N-representability conditions along a potential curve: starting from 6 electrons in 6 orbitals of biacetyl

We compare three geometries.
A. Biacetyl (C₄H₆O₂, SMILES CC(=O)C(C)=O, with its heavy atoms numbered from the left). Bond lengths in Å: C4–C5 1.50; C4–O6 1.21; C5–H11 1.09.
B. Biacetyl, with its C4–C5 bond stretched from 1.50 to 2.05 Å. Bond lengths in Å: C4–O6 1.21; C5–H11 1.09.
C. Biacetyl, with its C4–C5 bond stretched from 1.50 to 2.90 Å. Bond lengths in Å: C4–O6 1.21; C5–H11 1.09.

We keep 6 electrons in 6 atom-centred combinations of RHF/6-31G orbitals, and freeze the other 40. They are 1 = sp(C5→H11), 2 = s(H11), 3 = p(C4), 4 = p(O6), 5 = sp(C4→C5), 6 = sp(C5→C4). At C, 6 = p(C5→C4).

H = Σ h_pq E_pq + ½ Σ (pq|rs)(E_pq E_rs − δ_qr E_ps), where E_pq = a_p†a_q + b_p†b_q, and a and b annihilate up and down electrons. Our bounds are for this finite model, defined by these rounded integrals, with h_pq = h_qp, (pq|rs) = (qp|rs) = (rs|pq) and all others zero. Repulsion integrals under 4 were replaced by their mean field. All energies are in millihartree. H leaves out the nuclear repulsion and the frozen electrons' energy, which change with the geometry, so only the gaps can be compared between geometries. Each integral is given at A/B/C.
h11 = −2426/−2199/−1920, h22 = −1918/−1782/−1605, h33 = −2263/−2054/−1906, h44 = −2057/−1959/−1892, h55 = −2543/−2280/−2084, h66 = −2504/−2180/−1893, h12 = −408/−425/−431, h13 = −23/−9/−2, h14 = 4/2/1, h15 = −46/−18/0, h16 = −170/−136/−84, h23 = 1/1/0, h24 = −2/−1/0, h25 = −35/−16/0, h26 = −72/−22/24, h34 = −148/−155/−157, h35 = 3/5/5, h36 = −3/−2/−3, h45 = 3/3/4, h46 = −1/−1/−1, h56 = −487/−185/−72
(11|11) = 787/791/794, (11|22) = 491/492/492, (11|33) = 308/239/176, (11|44) = 215/178/141, (11|55) = 379/296/215, (11|66) = 640/587/517, (22|22) = 822/824/823, (22|33) = 230/190/149, (22|44) = 197/163/130, (22|55) = 264/221/174, (22|66) = 372/355/323, (33|33) = 640/641/641, (33|44) = 368/368/368, (33|55) = 633/588/559, (33|66) = 378/292/238, (44|44) = 805/813/815, (44|55) = 352/342/323, (44|66) = 247/216/205, (55|55) = 839/730/671, (55|66) = 499/371/275, (66|66) = 767/630/488
(12|12) = 14/13/13, (15|15) = 5/0/0, (16|16) = 67/60/52, (26|26) = 5/6/5, (34|34) = 5/5/5, (35|35) = 72/66/71, (56|56) = 14/10/7
(11|12) = 0/4/6, (11|15) = 18/5/0, (11|16) = 28/16/5, (11|26) = 8/4/0, (11|34) = −7/0/0, (11|56) = −7/−13/−10, (22|12) = 25/24/24, (22|15) = 12/5/0, (22|16) = 24/8/−4, (22|25) = 0/−7/−9, (22|26) = −17/−22/−20, (33|12) = −4/0/0, (33|15) = −17/−7/0, (33|16) = 15/16/11, (33|25) = −4/0/0, (33|26) = 9/8/0, (33|34) = −9/−8/−7, (33|56) = 0/−6/−10, (44|16) = 17/13/9, (44|26) = 4/0/0, (44|34) = −16/−17/−17, (44|56) = −8/−18/−28, (55|12) = −7/0/0, (55|15) = −22/−7/0, (55|16) = 23/24/15, (55|25) = −6/0/0, (55|26) = 13/11/6, (55|34) = −16/−13/−12, (55|56) = 22/4/−6, (66|12) = −22/−14/−9, (66|15) = 4/0/0, (66|16) = 26/26/15, (66|26) = 19/15/12, (66|34) = −9/−4/0, (66|56) = 18/0/−4
(12|16) = 7/0/0, (13|35) = −4/0/0, (15|16) = 0/−4/0, (16|26) = −5/0/0, (16|56) = 6/4/0, (35|36) = 0/4/6, (35|45) = −5/−5/−5

We want one set of conditions that bounds the energy E of the lowest singlet well at all three geometries. Which are needed where? The variational 2-RDM (two-electron reduced density matrix) lower bound, or bootstrap, is a semidefinite program. Its unknowns are the one- and two-body moments (expectation values), and it minimizes ⟨H⟩ under conditions that the true state meets. The moments that it finds, the minimizer, need not be those of any state. They can be taken real, and averaged over spin rotations. We start with the sum rules ⟨N⟩ = 6, ⟨E_pq N⟩ = 6⟨E_pq⟩ and ⟨S²⟩ = 0, and with ⟨O†O⟩ ≥ 0 for every O that removes two electrons (the P condition), adds two (Q) or moves one (G). At each step we try further conditions, going on to larger ones, up to a limit, if none gains much. We shortlist them by their results, and from that list keep the cheapest that lowers the largest gap at least half as much as the best.

For orbital 1, say, α1 = a1†a1, β1 = b1†b1, α1′ = 1 − α1, n1 = E11, q1 = n1 − 1, S1 is its spin, and s1 projects on single occupation. Numbers are computed in floating point unless they are called proved. Proved bounds are rounded outwards. Unproved energies and gains can be off by 1 in their last digit, as we round them so that they add up. Working uses the printed numbers, an expectation value given without working uses the unrounded moments, and a 0 may be a small number rounded.

The upper bounds come from trial states. Their main configurations are given as the number of electrons in each orbital, with their weights rounded down.
At A, the lowest singlet eigenvector is at −9998.347, with 111111 21.2%, 110211 10.1%, 201111 9.7%, 111120 7.8%, 111102 7.5%, 021111 5.4%.
At B, the lowest singlet eigenvector is at −8885.244, with 111111 24.5%, 110211 11.1%, 201111 11.0%, 111120 7.3%, 021111 6.4%, 200211 5.2%.
At C, the lowest singlet eigenvector is at −8187.577, with 111111 25.4%, 110211 11.4%, 201111 11.1%, 111120 8.6%, 021111 6.8%, 110220 6.2%.

Step 1. P, Q and G leave gaps of 3.431, 5.160 and 6.847.

We look at A. We show a few of the moments, rounded, in units of 10⁻⁴. We mostly pick ones that differ a lot from the trial state's, or that a test below depends on.
moment | meaning | trial state | minimizer
S1·S4 | spin correlation of sp(C5→H11) and p(O6) | 7 | −41
S2·S3 | spin correlation of s(H11) and p(C4) | 7 | −41
S3·S5 | spin correlation of p(C4) and sp(C4→C5) | 163 | 240
S4·S6 | spin correlation of p(O6) and sp(C5→C4) | 163 | 238
S5·S6 | spin correlation of sp(C4→C5) and sp(C5→C4) | −4305 | −4368
E53² | a pair from p(C4) to sp(C4→C5) | −87 | −120
E61² | a pair from sp(C5→H11) to sp(C5→C4) | −66 | −134
Against the trial state, the minimizer changes the terms of H that move no electrons by −5.98. Among the others, it saves most on moving a pair from sp(C5→H11) to sp(C5→C4) (−0.45), then a pair from p(C4) to sp(C4→C5) (−0.24), then two electrons from p(C4) and p(O6) to sp(C4→C5) (−0.19).

To find the numbered tests, we scan thousands of simple inequalities at the minimizer, and pick a few that it breaks, favouring short ones with a large estimated gain. For contrast, we sometimes add one that it meets.

Erdahl's T2 condition is ⟨O†O + OO†⟩ ≥ 0 for any sum O of products of a creator followed by two annihilators. The three-body terms cancel.
(1) This tests the spins and occupations of p(C4), sp(C4→C5) and sp(C5→C4) with the T2 operators u = b5†a5a6 and v = b3†a3a6, writing (u,v) for ⟨u†v + vu†⟩.
(u,u) = ⟨α5β5′α6 + α5′β5α6′⟩ = ⟨β5 − α5β5 + α5α6 − β5α6⟩ = 5144 − 2231 + 1 − 2913 = 1
(v,v) = ⟨α3β3′α6 + α3′β3α6′⟩ = ⟨β3 − α3β3 + α3α6 − β3α6⟩ = 3757 − 595 + 1796 − 1956 = 3002
(u,v) = ⟨−a3†b5†b3a5⟩ = 160
For O = 20u − v, (O,O) = 400(1) + 3002 − 40(160) = −2998, which is impossible. The trial state gives 2728.

We look at B.
moment | meaning | trial state | minimizer
S1·S6 | spin correlation of sp(C5→H11) and sp(C5→C4) | 126 | 228
S2·S5 | spin correlation of s(H11) and sp(C4→C5) | 119 | 220
S3·S4 | spin correlation of p(C4) and p(O6) | −4755 | −4822
S3·S5 | spin correlation of p(C4) and sp(C4→C5) | 306 | 386
E53² | a pair from p(C4) to sp(C4→C5) | −125 | −186
Against the trial state, the minimizer changes the terms of H that move no electrons by −8.79. Among the others, it saves most on moving a pair from p(C4) to sp(C4→C5) (−0.40), then a pair from sp(C5→H11) to sp(C5→C4) (−0.37), then two electrons from p(C4) and p(O6) to sp(C4→C5) (−0.26).

(2) This tests the amplitude for moving two electrons from p(C4) to sp(C4→C5) and sp(C5→C4) with the T2 operators u = a5†a3a4, v = b3†a4b6 and w = b5†a3b4.
(u,u) = ⟨α3α4α5′ + α3′α4′α5⟩ = ⟨α5 + α3α4 − α3α5 − α4α5⟩ = 5459 + 4 − 2105 − 3353 = 5
(v,v) = ⟨β3′α4β6 + β3α4′β6′⟩ = ⟨β3 − β3α4 − β3β6 + α4β6⟩ = 3765 − 3219 − 1653 + 2628 = 1521
(w,w) = ⟨α3β4β5′ + α3′β4′β5⟩ = ⟨β5 + α3β4 − α3β5 − β4β5⟩ = 5459 + 3219 − 1847 − 3353 = 3478
(u,v) = ⟨−a5†b6†b3a3⟩ = 184
(u,w) = ⟨a4†b5†b4a5⟩ = 259
(v,w) = 0
For O = 12u − v − w, (O,O) = 144(5) + 1521 + 3478 − 24(184) − 24(259) + 2(0) = −4913, which is impossible. The trial state gives 2123.

(3) W = 8 S3·S4 + 3 S3·S6 vanishes unless p(C4) has an unpaired electron. If only orbital 4 has one too, W ≥ −6, and if only 6 has, W ≥ −9/4. If both have, W is 11/4 in the quartet and −25/4 or ¾ in the doublets. So W ≥ −(25/4) s3.
⟨(25/4) s3 + 8 S3·S4 + 3 S3·S6⟩ = (25/4)(6434) + 8(−4822) + 3(−389) = 469.5, so it holds. The trial state gives 855.

We look at C.
moment | meaning | trial state | minimizer
q3q5 | excess electrons in p(C4) times excess electrons in sp(C4→C5) | −920 | −1078
q3q6 | excess electrons in p(C4) times excess electrons in p(C5→C4) | 900 | 1064
S1·S5 | spin correlation of sp(C5→H11) and sp(C4→C5) | −148 | −282
S1·S6 | spin correlation of sp(C5→H11) and p(C5→C4) | 137 | 275
E53² | a pair from p(C4) to sp(C4→C5) | −210 | −347
Against the trial state, the minimizer changes the terms of H that move no electrons by −12.20. Among the others, it saves most on moving a pair from p(C4) to sp(C4→C5) (−0.97), then a pair from sp(C5→H11) to p(C5→C4) (−0.61), then two electrons from p(C4) to sp(C4→C5) and p(C5→C4) (−0.32).

(4) This tests the amplitude for moving two electrons from p(O6) to sp(C4→C5) and p(C5→C4) with the T2 operators u = b6†a3a4 and v = b4†a3a5.
(u,u) = ⟨α3α4β6′ + α3′α4′β6⟩ = ⟨β6 + α3α4 − α3β6 − α4β6⟩ = 3877 + 9 − 1689 − 2209 = −12, which is already impossible
(v,v) = ⟨α3β4′α5 + α3′β4α5′⟩ = ⟨β4 − α3β4 + α3α5 − β4α5⟩ = 6350 − 3159 + 2275 − 4154 = 1312
(u,v) = ⟨−a5†b6†b4a4⟩ = 218
For O = 9u − v, (O,O) = 81(−12) + 1312 − 18(218) = −3584, which is impossible. The trial state gives 1563. Mixing in 3584/5147 ≈ 70% of the trial state would repair it, so alone it can close at most that much of the gap.

(5) X = α3 + β3 + α4 + β4 + α5 − 2 takes integer values, so X(X − 1) ≥ 0.
⟨½X(X − 1)⟩ = ⟨3 − 2 α3 − 2 β3 − 2 α4 − 2 β4 − 2 α5 + α3β3 + α3α4 + β3α4 + α3β4 + β3β4 + α3α5 + β3α5 + α4β4 + α4α5 + β4α5⟩ = 30000 − 2(3651) − 2(3651) − 2(6350) − 2(6350) − 2(6116) + 501 + 9 + 3159 + 3159 + 9 + 2275 + 1953 + 3177 + 3827 + 4154 = −13, which is impossible. The trial state gives 10.4. So alone it can close at most 13/23.4 ≈ 56% of the gap.

T1 is like T2, but for products of three annihilators. Braces limit O to some orbitals. Three sets in braces give the orbitals for each of O's three factors. Doublet or quartet limits O to that spin. We can ask that a few orbitals have a positive reduced density matrix, with only the electron numbers and spins that the other orbitals can complete. Its higher moments are new unknowns, shared with any other condition on those orbitals.
A condition's cost is its number of Lagrange multipliers: one for an equation or inequality, and r(r + 1)/2 for each spin block with r rows, which makes 2034 for P, Q and G. Its gain is the rise in the bound when we add it and solve again.
To search for good orbitals for a type of condition, we estimate the gains of many choices at one geometry, solve with up to three of the most promising, and list the best at that geometry. Other candidates may just take the orbitals of a numbered test. In all we solve with 20 conditions, and list 12.
condition | cost | gain at A | gain at B | gain at C | largest gap
(4) alone | 1 | 0.000 | 0.259 | 0.642 | 6.205
(5) alone | 1 | 0.000 | 0.001 | 0.217 | 6.630
(2) with any coefficients | 6 | 0.162 | 0.929 | 0.531 | 6.316
T2 on {1,2} | 39 | 0.000 | 0.000 | 0.000 | 6.847
T2 on {3,5}†{4}{3,6} | 46 | 0.241 | 1.065 | 0.762 | 6.085
(5) for every choice of orbitals | 60 | 0.000 | 0.001 | 0.313 | 6.534
T1 on {3,4}{3,5}{3,4,6} | 101 | 1.097 | 2.396 | 3.948 | 2.899
density matrix of {3,5,6} | 105 | 0.930 | 1.510 | 1.649 | 5.198
(1) for every choice of orbitals | 120 | 0.255 | 0.474 | 0.313 | 6.534
quartet T1 | 210 | 0.186 | 0.208 | 0.370 | 6.477
T2 on {3,4}†{3,5}{3,4,5,6} | 355 | 0.913 | 1.741 | 2.349 | 4.498
doublet T2 on {3,5,6}†{3,4,5}{3,4,5} | 378 | 0.887 | 2.061 | 2.482 | 4.365
We keep T1 on {3,4}{3,5}{3,4,6}, and the gaps become 2.334, 2.764 and 2.899.

Step 2. The largest gap is at C.
moment | meaning | trial state | minimizer
S1·S2 | spin correlation of sp(C5→H11) and s(H11) | −4333 | −4361
S1·S6 | spin correlation of sp(C5→H11) and p(C5→C4) | 137 | 286
S2·S5 | spin correlation of s(H11) and sp(C4→C5) | 123 | 263
E53² | a pair from p(C4) to sp(C4→C5) | −210 | −252
E61² | a pair from sp(C5→H11) to p(C5→C4) | −75 | −175

(6) This tests the amplitude for moving two electrons from s(H11) to sp(C5→H11) and p(C5→C4) with the T2 operators u = b1†a1a2, v = b2†a1a6 and w = b6†a2a6.
(u,u) = ⟨α1β1′α2 + α1′β1α2′⟩ = ⟨β1 − α1β1 + α1α2 − β1α2⟩ = 5626 − 2714 + 14 − 2921 = 5
(v,v) = ⟨α1β2′α6 + α1′β2α6′⟩ = ⟨β2 − α1β2 + α1α6 − β2α6⟩ = 4385 − 2921 + 2217 − 1869 = 1812
(w,w) = ⟨α2α6β6′ + α2′α6′β6⟩ = ⟨β6 + α2α6 − α2β6 − α6β6⟩ = 3898 + 1678 − 1869 − 548 = 3159
(u,v) = ⟨−a6†b1†b2a2⟩ = 61
(u,w) = ⟨a1†b6†b1a6⟩ = −191
(v,w) = ⟨−a1†b6†b2a2⟩ = 61
For O = 20u − v + w, (O,O) = 400(5) + 1812 + 3159 − 40(61) + 40(−191) − 2(61) = −3231, which is impossible. The trial state gives 1981.

We solve with 15 conditions, and list 6.
condition | cost | gain at A | gain at B | gain at C | largest gap
T2 on {1,2} | 39 | 0.000 | 0.000 | 0.000 | 2.899
quartet T1 on {1,2,3,5,6} | 55 | 0.162 | 0.279 | 0.089 | 2.810
T2 on {1,2,6}†{2}{1,5} | 99 | 0.005 | 0.202 | 0.484 | 2.562
(6) for every choice of orbitals | 120 | 0.000 | 0.061 | 0.191 | 2.708
T1 on {1}{1,2,6}{2,4,5,6} | 151 | 0.220 | 0.590 | 0.754 | 2.174
T1 on {2,6}{1,2,6}{1,4,5,6} | 328 | 0.637 | 1.026 | 1.039 | 1.860
We keep T1 on {1}{1,2,6}{2,4,5,6}, and the gaps become 2.114, 2.174 and 2.145.

Step 3. The largest gap is at B. The unit is now 10⁻⁵.
moment | meaning | trial state | minimizer
q3q6 | excess electrons in p(C4) times excess electrons in sp(C5→C4) | 4724 | 5260
S1·S3 | spin correlation of sp(C5→H11) and p(C4) | −122 | 507
S1·S4 | spin correlation of sp(C5→H11) and p(O6) | 105 | −537
S3·S6 | spin correlation of p(C4) and sp(C5→C4) | −3380 | −3736
E61² | a pair from sp(C5→H11) to sp(C5→C4) | −703 | −1638

(7) This tests the amplitude for moving two electrons from p(C4) to sp(C4→C5) and sp(C5→C4) with the T2 operators u = b6†a3a4, v = b6†a5a6 and w = b3†a4a5.
(u,u) = ⟨α3α4β6′ + α3′α4′β6⟩ = ⟨β6 + α3α4 − α3β6 − α4β6⟩ = 38
(v,v) = ⟨α5α6β6′ + α5′α6′β6⟩ = ⟨β6 + α5α6 − α5β6 − α6β6⟩ = 314
(w,w) = ⟨β3′α4α5 + β3α4′α5′⟩ = ⟨β3 − β3α4 − β3α5 + α4α5⟩ = 20717
(u,v) = ⟨a5†a6†a4a3⟩ = −124
(u,w) = ⟨a5†b6†b3a3⟩ = −888
(v,w) = ⟨a4†b6†b3a6⟩ = 663
For O = 20u + 6v + w, (O,O) = 400(38) + 36(314) + 20717 + 240(−124) + 40(−888) + 12(663) = −10103, which is impossible. The trial state gives 14774. So alone it can close at most 10103/24877 ≈ 41% of the gap.

T2′ extends T2 by letting each of its two squares add its own single annihilators, on any of the same orbitals, to O.
We solve with 22 conditions, and list 9.
condition | cost | gain at A | gain at B | gain at C | largest gap
(7) alone | 1 | 0.000 | 0.047 | 0.031 | 2.127
T1 on {1,5}{2,6}{2,5,6} | 115 | 0.193 | 0.185 | 0.132 | 2.013
quartet T1 | 210 | 0.271 | 0.264 | 0.084 | 2.061
doublet T2 on {3,5,6}†{3,5}{3,4,5} | 300 | 0.055 | 0.146 | 0.101 | 2.059
T2 on {4,5,6}†{4,5}{3,4,5} | 345 | 0.062 | 0.164 | 0.174 | 2.052
T2 on {1,5}†{1,5}{2,3,6} | 378 | 0.156 | 0.207 | 0.145 | 2.000
T2′ on {3,4,5,6}†{3,4}{3,5} | 744 | 0.094 | 0.324 | 0.638 | 2.020
density matrix of {1,2,3,5} | 860 | 0.655 | 0.776 | 0.506 | 1.639
T1 on {1,2,3,5,6} | 875 | 1.018 | 0.875 | 0.580 | 1.565
We keep the density matrix of {1,2,3,5}, and the gaps become 1.459, 1.398 and 1.639.

Step 4. The largest gap is at C. The unit is now 10⁻⁴.
moment | meaning | trial state | minimizer
q2q3 | excess electrons in s(H11) times excess electrons in p(C4) | 387 | 433
S1·S6 | spin correlation of sp(C5→H11) and p(C5→C4) | 137 | 173
S2·S6 | spin correlation of s(H11) and p(C5→C4) | −146 | −187
E53² | a pair from p(C4) to sp(C4→C5) | −210 | −259
E23E42 | electrons from p(C4) to s(H11) and from s(H11) to p(O6) | −3861 | −3823

(8) This tests the amplitude for moving an electron from p(C4) to p(O6) with the T2 operators u = a3†a1a2, v = a4†a1a2 and w = a3†a2a6.
(u,u) = ⟨α1α2α3′ + α1′α2′α3⟩ = ⟨α3 + α1α2 − α1α3 − α2α3⟩ = 14
(v,v) = ⟨α1α2α4′ + α1′α2′α4⟩ = ⟨α4 + α1α2 − α1α4 − α2α4⟩ = 14
(w,w) = ⟨α2α3′α6 + α2′α3α6′⟩ = ⟨α3 − α2α3 + α2α6 − α3α6⟩ = 2379
(u,v) = ⟨a4†a3 − a4†a3α1 − a4†a3α2⟩ = 11
(u,w) = ⟨−a6†a1α2 + a6†a1α3⟩ = −129
(v,w) = ⟨−a4†a6†a3a1⟩ = 81
For O = 14u − 12v + w, (O,O) = 196(14) + 144(14) + 2379 − 336(11) + 28(−129) − 24(81) = −2113, which is impossible. The trial state gives 3054. So alone it can close at most 2113/5167 ≈ 41% of the gap.

We solve with 17 conditions, and list 8.
condition | cost | gain at A | gain at B | gain at C | largest gap
(8) alone | 1 | 0.000 | 0.000 | 0.018 | 1.621
(8) with any coefficients | 6 | 0.000 | 0.000 | 0.018 | 1.621
T2 on {3,5,6}†{3,4}{3,5} | 276 | 0.048 | 0.084 | 0.124 | 1.515
T2 on {3,5,6} | 423 | 0.015 | 0.000 | 0.000 | 1.639
T2 on {1,2,6} | 423 | 0.000 | 0.001 | 0.073 | 1.566
density matrix of {3,4,5,6} | 860 | 0.767 | 0.464 | 0.774 | 0.934
T1 on {1,3,4,5,6} | 875 | 0.641 | 0.430 | 0.496 | 1.143
doublet T2 on {3,4,5,6}†{4,5}{3,4,6} | 990 | 0.351 | 0.222 | 0.520 | 1.176
We keep the density matrix of {3,4,5,6}, and the gaps become 0.692, 0.934 and 0.865.

Step 5. The largest gap is at B.
moment | meaning | trial state | minimizer
S1·S4 | spin correlation of sp(C5→H11) and p(O6) | 11 | −3
S2·S4 | spin correlation of s(H11) and p(O6) | −10 | 1
S3·S6 | spin correlation of p(C4) and sp(C5→C4) | −338 | −357
E61 | an electron from sp(C5→H11) to sp(C5→C4) | 247 | 262
E61² | a pair from sp(C5→H11) to sp(C5→C4) | −70 | −98

We solve with 14 conditions, and list 5.
condition | cost | gain at A | gain at B | gain at C | largest gap
T2 on {1,2,6} | 423 | 0.000 | 0.007 | 0.047 | 0.927
T2 on {1,3,5,6}†{3,4}{3,5} | 484 | 0.006 | 0.040 | 0.007 | 0.894
T2 on {1,2,3,5,6}†{3,4}{3,6} | 750 | 0.028 | 0.047 | 0.012 | 0.887
density matrix of {1,3,5,6} | 860 | 0.220 | 0.463 | 0.655 | 0.472
doublet T2 on {1,2,6}†{1,2,6}{2,5,6} | 903 | 0.017 | 0.064 | 0.136 | 0.870
We keep the density matrix of {1,3,5,6}, and the gaps become 0.472, 0.471 and 0.210.

The non-parallelity error, the largest gap less the smallest, has gone from 3.416 to 0.262. For comparison, P, Q and G would leave 0.434, 0.751 and 0.946 with all of T1 at a cost of 2695, or 0.027, 0.083 and 0.094 with all of T2′ at a cost of 30201.

For the conditions that we kept, the Lagrange multipliers write H as a constant plus terms with nonnegative expectation values (a sum-of-squares certificate, too long to print). Rounding them and the trial states, checking in exact arithmetic and rounding the result outwards proves −9998.820 ≤ E(A) ≤ −9998.347, −8885.715 ≤ E(B) ≤ −8885.243 and −8187.788 ≤ E(C) ≤ −8187.576.
Evaluating the certificate in the trial state shows where the remaining gap at A is, rounded so as to add up: 0.006 in P, 0.043 in Q, 0.271 in G, 0.046 in T1 on {1}{1,2,6}{2,4,5,6}, 0.027 in the density matrix of {1,2,3,5}, 0.046 in the density matrix of {3,4,5,6} and 0.033 in the density matrix of {1,3,5,6}. The other condition has under 0.001.